Three proposed lower bounds for three attracting masses, 3, 5 and 9

In the 3D continuum (ħ = 1), three particles with masses 3, 5 and 9 have
H = p₁²/6 + p₂²/10 + p₃²/18 − 2/r₁₂ − 5/r₁₃ − 2/r₂₃.
E is the bottom of the spectrum at zero total momentum.
Test these claims.
(a) The local energy of exp(−15r₁₂/8 − 45r₁₃/8 − 45r₂₃/14) is at least its value for a large triangle, where the 1/r terms vanish and no cosine exceeds 1: E ≥ (−15/4 − 225/8 − 45/7 − 225/16 − 135/28 − 225/28)/4.
(b) The local energy of exp(−15r₁₂/4 − 45r₁₃/4 − 45r₂₃/7) is −2145/56 − (225/16)·cos θ₁ − (135/28)·cos θ₂ − (225/28)·cos θ₃, with θᵢ the angle at i. A triangle's cosines sum to at most 3/2, at 60°, so E ≥ −2145/56 − (225/16 + 135/28 + 225/28)/2.
(c) With reduced masses 15/8, 9/4 and 45/14, no pair can lie below its own ground state, so E ≥ −15/4 − 225/8 − 45/7.

Final and intermediate bounds are rounded outwards (lower ones down, upper ones up) unless marked otherwise, with their coefficients rounded in the safe direction. The gap comes from the printed bounds.

1. A trial state. Any state's mean energy bounds E from above. Put r₁₂ = x + y, r₁₃ = x + z, r₂₃ = y + z, with volume r₁₂r₁₃r₂₃ dx dy dz. For the weight exp(−αx − βy − γz), let Π = αβγ. In units of 1/Π³, the overlap (the integral of 1) is 2(α + β + γ)(αβ + αγ + βγ) − 4Π, and the integral of 1/r₁₂ is 2α²β² + (α + β + γ)Π. By parts, ψ = e^(−F) has ⟨p²⟩ = ⟨∇²F⟩/2. Take ψ = exp(−r₁₂/2 − 3r₁₃/2 − r₂₃).
ψ² has (α, β, γ) = (4, 3, 5), Π = 60 and overlap 2·12·47 − 4·60 = 888. 1/r₁₂ gives 2·12² + 720 = 1008, 1/r₁₃ gives 2·20² + 720 = 1520 and 1/r₂₃ gives 2·15² + 720 = 1170.
Then p₁² gives (1/2)·1008 + (3/2)·1520 = 2784, p₂² gives (1/2)·1008 + 1170 = 1674 and p₃² gives (3/2)·1520 + 1170 = 3450. The kinetic energy is (1/6)·2784 + 0.1·1674 + (1/18)·3450 = 12346/15 and the net attraction is 2·1008 + 5·1520 + 2·1170 = 11956.
Multiplying the exponents by λ gives ⟨H⟩ ≤ 0.92688λ² − 13.463λ. At λ ≈ 7.263, E ≤ −13.463²/(4·0.92688) ≤ −48.88.

2. A bound that holds. Each of these momenta is conjugate to its pair's separation, and is squared using p₁ + p₂ + p₃ = 0:
k₁₂ = 0.4p₁ − 0.6p₂, k₁₂² = 0.4p₁² + 0.6p₂² − 0.24p₃²
k₁₃ = 2p₁/3 − p₃/3, k₁₃² = 2p₁²/3 − 2p₂²/9 + p₃²/3
k₂₃ = 5p₂/6 − p₃/6, k₂₃² = −5p₁²/36 + 5p₂²/6 + p₃²/6
The kinetic energy is at least 0.113k₁₂² + 0.201k₁₃² + 0.0922k₂₃², term by term:
p₁²: 0.4·0.113 + (2/3)·0.201 − (5/36)·0.0922 ≤ 1/6
p₂²: 0.6·0.113 − (2/9)·0.201 + (5/6)·0.0922 ≤ 0.1
p₃²: −0.24·0.113 + (1/3)·0.201 + (1/6)·0.0922 ≤ 1/18
As ak² − g/r ≥ −g²/(4a), E ≥ −(4/0.113 + 25/0.201 + 4/0.0922)/4 ≥ −50.80.

3. The claims.
(a) comes to −16.31 (rounded down), and is false: the trial state lies at least 32.57 below it. Those exponents are half the cusp values, so −1/r₁₂ − 5/(2r₁₃) − 1/r₂₃ is left over and the local energy has no lower bound.
(b) comes to −51.76 (rounded up). That's true, as E ≥ −50.80, but the argument fails. With unequal weights the equilateral triangle isn't the worst: the cosine terms reach 225/16 + 225/28 − 135/28 ≈ 17.28, not 13.46.
(c) comes to −38.31 (rounded down), and is false: the trial state lies at least 10.57 below it. At zero total momentum the pairs' kinetic energies add up to the total only with the weights (mᵢ + mⱼ)/17, which are 8/17, 12/17 and 14/17.

Result: −50.80 ≤ E ≤ −48.88. The gap is 3.9% of the trial state's total binding, 48.88.